C₂¹¹⁺ at a bond length of 0.2: a moment bootstrap for the energy, and which identities to add

An electron moves around two fixed nuclei on the z axis: A, of charge 6, at z = −0.1, and B, of charge 6, at z = 0.1. Its distances are a from A and b from B. E is the ground-state energy. In atomic units, without the constant Coulomb energy between A and B,
  H = −∇²/2 + V, with V = −6/a − 6/b.
A large variational calculation gives E ≈ −49.0431 (computed), and the continuum starts at 0. The task is to prove a lower bound without a basis set.

The configurations are |a − b| ≤ 0.2 ≤ a + b. Let c = (a² + b² − 0.04)/(2ab), the cosine of the angle between the directions to A and B. The lowest state is unique and has no nodes, so it is a function of a and b that is symmetric in a and b. With Δ = ∇²,
  |∇a|² = 1, |∇b|² = 1, ∇a·∇b = c, Δa = 2/a, Δb = 2/b.

Let ψ be the lowest state, ⟨X⟩ the mean of X with weight |ψ|², and g = ∇ ln ψ. For any function f, ⟨f(H − E)⟩ = 0, which after integrating by parts reads
  ⟨f|g|²/2 + f(V − E) − Δf/4⟩ = 0.
For any vector field Y, integrating by parts gives
  ⟨Y·g + div Y/2⟩ = 0,
where div(h∇v) = ∇h·∇v + hΔv. Here Y and ∇f must stay bounded near the charges, have no jumps, and grow at most like a power, so that no boundary term is left. The bootstrap keeps a few of these identities, forgets that they come from a wave function, and allows any probability distribution of the configuration and of g that satisfies them. The bound is the lowest energy of any allowed distribution. An identity that this distribution already satisfies can't improve it alone. One that it violates may not either, if other distributions tie with it. To prove a bound, add the identities with multipliers, so that f and Y become sums. Completing the square in g gives
  ⟨f(V − E) − Δf/4 + div Y/2 − |Y|²/(2f)⟩ ≤ 0, provided that f ≥ 0.
So if the function in these brackets is nowhere negative with E₀ in place of E, then (E − E₀)⟨f⟩ ≥ 0, and E ≥ E₀. “Proved” means that this was verified rigorously for all configurations by Bernstein subdivision. Proved bounds are rounded down, and the gaps and their percentages come from the bounds and E as printed. Limits are for ε → 0⁺, and a vanishing probability can still add to a mean that is large there. The distributions are rounded, so they meet even the kept identities only to within about 3% of their terms.

Each round scans a list of 16 simple identities for single additions, taking each f with its matching Y. It also looks for groups, by adding all the identities up to some degree and, if they gain, dropping the least useful in turn. It sets aside additions that gain too little, are numerically doubtful, or would bring more than 6 new identities or 17 in all. Of the rest it keeps the one with the largest estimate of ln(old gap/new gap)/(n + 1), even if another has a better bound. Here n is the number of identities added, and the gap is to the computed E. Any other additions shown are picked afterwards, and only if their bounds are worse and don't nearly tie. The tests on the distributions also come afterwards, and play no part in the choice.

Start with (1) and (2):
  (1) f = 1: ⟨|g|²⟩/2 − 6⟨1/a⟩ − 6⟨1/b⟩ − E = 0.
  (2) Y = ∇a + ∇b: ⟨∇a·g⟩ + ⟨∇b·g⟩ + ⟨1/a⟩ + ⟨1/b⟩ = 0.
With f = 1 and Y = 6∇a + 6∇b, E ≥ −72 is proved, which leaves a gap of 23 to the computed E.
The allowed distribution with the lowest energy is about this one (computed), which no wave function has:
  probability 1 at a = 0.4, b = 0.2 (on the axis, on the side of B), with g = −6∇a − 6∇b
  probability 17ε at a = 0.2 + ε, b = ε (at B), with g = −6∇a − 6∇b

Round 1. Some of the candidate identities, tested on this distribution with E = −72:
  (3) f = a² + b²: ⟨(a² + b²)|g|²⟩/2 − 3 − 6⟨a²/b⟩ − 6⟨a⟩ − 6⟨b²/a⟩ − 6⟨b⟩ − E⟨a² + b²⟩ = 0.
    Here the left side is 14.4 − 3.0 − 8.9 − 2.4 − 0.6 − 1.2 + 14.4 ≈ 12.7.
  (4) Y = a²∇b + b²∇a: ⟨b²∇a·g⟩ + ⟨a²∇b·g⟩ + ⟨a²/b⟩ + ⟨b²/a⟩ + ⟨ac⟩ + ⟨bc⟩ = 0.
    Here the left side is −0.48 − 1.92 + 1.48 + 0.10 + 0.40 + 0.20 ≈ −0.22.
  (5) Y = a²∇a + b²∇b: ⟨a²∇a·g⟩ + ⟨b²∇b·g⟩ + 2⟨a⟩ + 2⟨b⟩ = 0.
    Here the left side is −1.92 − 0.48 + 0.80 + 0.40 ≈ −1.20.
  (6) f = a + b: ⟨(a + b)|g|²⟩/2 − ⟨1/a⟩/2 − ⟨1/b⟩/2 − 12 − 6⟨a/b⟩ − 6⟨b/a⟩ − E⟨a + b⟩ = 0.
    Here the left side is 43.2 − 1.3 − 11.0 − 12.0 − 32.4 − 3.0 + 43.2 ≈ 26.7.
  (7) Y = a∇b + b∇a: ⟨b∇a·g⟩ + ⟨a∇b·g⟩ + ⟨a/b⟩ + ⟨b/a⟩ + ⟨c⟩ = 0.
    Here the left side is −2.40 − 4.80 + 5.40 + 0.50 + 1.00 ≈ −0.30.
  (8) f = ab: ⟨ab|g|²⟩/2 − ⟨a/b⟩/2 − ⟨b/a⟩/2 − 6⟨a⟩ − 6⟨b⟩ − ⟨c⟩/2 − E⟨ab⟩ = 0.
    Here the left side is 5.76 − 2.70 − 0.25 − 2.40 − 1.20 − 0.50 + 5.76 ≈ 4.47.
  (9) Y = ab∇a + ab∇b: ⟨ab∇a·g⟩ + ⟨ab∇b·g⟩ + ⟨a(3 + c)⟩/2 + ⟨b(3 + c)⟩/2 = 0.
    Here the left side is −0.960 − 0.960 + 0.800 + 0.400 ≈ −0.720.
Adding identities to those kept so far would give (computed):
  (3), (4) and (5): E ≥ −52.0
  (6) and (7): E ≥ −51.2
  (8) and (9): no gain (meaning under about 1% of what is left to gain)
Keep (6) and (7). Leaving one of them out would give, for example (computed):
  (6) alone: no gain
With f = 1 + 3.07a + 3.07b and Y = (5.54 + 31b)∇a + (5.54 + 31a)∇b, E ≥ −51.3 is proved, which leaves a gap of 2.3.
The allowed distribution with the lowest energy is about this one (computed), which no wave function has:
  probability 0.72 at a = 0.303, b = 0.103 (on the axis, on the side of B), with g = −3.89∇a − 6.65∇b
  probability 0.28 at a = 0.125, b = 0.075 (between A and B, on the side of B), with g = −4.87∇a − 5.83∇b
  probability 0.016ε at a = 1/ε + 0.2, b = 1/ε (far away, on the axis, on the side of B), with g = −5.05∇a − 5.05∇b

Round 2. Some of the candidate identities, tested on this distribution with E = −51.3:
  (8) as above.
    Here the left side tends to +∞.
  (9) as above.
    Here the left side tends to −∞.
  (10) Y = a∇a + b∇b: ⟨a∇a·g⟩ + ⟨b∇b·g⟩ + 3 = 0.
    Here the left side is −2.43 − 0.96 + 3.00 ≈ −0.39.
Adding identities to those kept so far would give (computed):
  (8) and (9): E ≥ −51.16
  (10): E ≥ −50.15
Keep (10). With f = 1 + 1.2a + 1.2b and Y = (5 − 6a + 18b)∇a + (5 + 18a − 6b)∇b, E ≥ −50.16 is proved, which leaves a gap of 1.1.
The allowed distribution with the lowest energy is about this one (computed), which no wave function has:
  probability 1 at a = 0.224, b = 0.099 (on the side of B), with g = −3.92∇a − 6.08∇b
  probability 0.036ε at a = 1/ε + 0.2, b = 1/ε (far away, on the axis, on the side of B), with g = −5∇a − 5∇b

Round 3. Some of the candidate identities, tested on this distribution with E = −50.16:
  (8) as above.
    Here the left side tends to +∞.
  (9) as above.
    Here the left side tends to −∞.
Adding identities to those kept so far would give (computed):
  (8) and (9): E ≥ −49.45
Keep (8) and (9). Leaving one of them out would give, for example (computed):
  (8) alone: E ≥ −49.47
With f = 1 − 0.15a − 0.15b + 0.41ab and Y = (4.133 − 7.5a + 9b − 2ab)∇a + (4.133 + 9a − 7.5b − 2ab)∇b, E ≥ −49.46 is proved, which leaves a gap of 0.42.
The allowed distribution with the lowest energy is about this one (computed), which no wave function has:
  probability 0.67 at a = 0.203, b = 0.083 (on the side of B), with g = −3.45∇a − 5.5∇b
  probability 0.33 at a = 0.415, b = 0.25 (on the side of B), with g = −3.25∇a − 6.14∇b

Round 4. Some of the candidate identities, tested on this distribution with E = −49.46:
  (5) as above.
    Here the left side is −0.644 − 0.219 + 0.546 + 0.276 ≈ −0.041.
  (3) as above.
    Here the left side is 4.15 − 3.00 − 3.36 − 1.64 − 0.43 − 0.83 + 5.43 ≈ 0.32.
  (4) as above.
    Here the left side is −0.208 − 0.697 + 0.560 + 0.072 + 0.161 + 0.091 ≈ −0.021.
  (11) f = a²b + ab²: ⟨(a²b + ab²)|g|²⟩/2 − ⟨a²/b⟩/2 − 3⟨a⟩/2 − ⟨b²/a⟩/2 − 3⟨b⟩/2 − 6⟨a²⟩ − 12⟨ab⟩ − ⟨ac⟩ − 6⟨b²⟩ − ⟨bc⟩ − E⟨a²b + ab²⟩ = 0.
    Here the left side is 1.06 − 0.28 − 0.41 − 0.04 − 0.21 − 0.51 − 0.55 − 0.16 − 0.15 − 0.09 + 1.29 ≈ −0.05.
  (12) Y = a²b∇b + ab²∇a: ⟨ab²∇a·g⟩ + ⟨a²b∇b·g⟩ + 3⟨a²⟩/2 + 3⟨b²⟩/2 + 2⟨abc⟩ = 0.
    Here the left side is −0.082 − 0.145 + 0.127 + 0.038 + 0.070 ≈ 0.008.
  (13) Y = a²b∇a + ab²∇b: ⟨a²b∇a·g⟩ + ⟨ab²∇b·g⟩ + 4⟨ab⟩ + ⟨a²c⟩/2 + ⟨b²c⟩/2 = 0.
    Here the left side is −0.139 − 0.085 + 0.182 + 0.030 + 0.010 ≈ −0.002.
Adding identities to those kept so far would give (computed):
  (5): E ≥ −49.42
  (3), (4) and (5): E ≥ −49.19
  (11), (12) and (13): E ≥ −49.17
  (4): E ≥ −49.42
Keep (11), (12) and (13). Leaving one of them out would give, for example (computed):
  (11) and (12) alone: E ≥ −49.18
  (11) and (13) alone: E ≥ −49.34
With f = 1 + 0.786a + 0.786b − 8.8ab + 7.06a²b + 7.06ab² and Y = (4.47 − 4.1a + 10.9b − 38ab + 30a²b + 40ab²)∇a + (4.47 + 10.9a − 4.1b − 38ab + 40a²b + 30ab²)∇b, E ≥ −49.173 is proved, which leaves a gap of 0.13.
The allowed distribution with the lowest energy is about this one (computed), which no wave function has:
  probability 0.42 at a = 0.227, b = 0.074 (on the side of B), with g = −3.44∇a − 5.51∇b
  probability 0.38 at a = 0.355, b = 0.27 (on the side of B), with g = −4.08∇a − 5.35∇b
  probability 0.2 at a = 0.12, b = 0.12 (in the midplane), with g = −4.47∇a − 4.47∇b

Round 5. Some of the candidate identities, tested on this distribution with E = −49.173:
  (3) as above.
    Here the left side is 3.88 − 3.00 − 2.96 − 1.53 − 0.67 − 0.95 + 5.18 ≈ −0.05.
  (4) as above.
    Here the left side is −0.258 − 0.583 + 0.494 + 0.112 + 0.151 + 0.091 ≈ 0.007.
  (5) as above.
    Here the left side is −0.550 − 0.266 + 0.508 + 0.315 ≈ 0.007.
  (14) Y = a³∇a + b³∇b: ⟨a³∇a·g⟩ + ⟨b³∇b·g⟩ + 5⟨a²⟩/2 + 5⟨b²⟩/2 = 0.
    Here the left side is −0.176 − 0.067 + 0.181 + 0.082 ≈ 0.020.
  (15) f = a³ + b³: ⟨(a³ + b³)|g|²⟩/2 − 3⟨a⟩ − 3⟨b⟩ − 6⟨a³/b⟩ − 6⟨a²⟩ − 6⟨b³/a⟩ − 6⟨b²⟩ − E⟨a³ + b³⟩ = 0.
    Here the left side is 1.16 − 0.76 − 0.47 − 0.79 − 0.43 − 0.15 − 0.20 + 1.49 ≈ −0.15.
Adding identities to those kept so far would give (computed):
  (3), (4) and (5): E ≥ −49.145
  (5): E ≥ −49.166
  (3), (5), (14) and (15): E ≥ −49.116
  (14): E ≥ −49.159
Keep (3), (5), (14) and (15). Leaving one of them out would give, for example (computed):
  (3), (5) and (14) alone: E ≥ −49.139
  (3), (5) and (15) alone: E ≥ −49.146
With f = 1 + 1.9283a + 1.9283b − 3.5a² − 8.98ab − 3.5b² + 4.4a³ + 5.9a²b + 5.9ab² + 4.4b³ and Y = (4.8916 − 0.44a + 15.01b − 19a² − 49ab + 33a³ + 14a²b + 55ab²)∇a + (4.8916 + 15.01a − 0.44b − 49ab − 19b² + 55a²b + 14ab² + 33b³)∇b, E ≥ −49.119 is proved, which leaves a gap of 0.076.
One more round was tried, but did not end in a better proved bound.

With 14 identities, the gap is 0.33% of the first one, and 0.15% of the binding energy.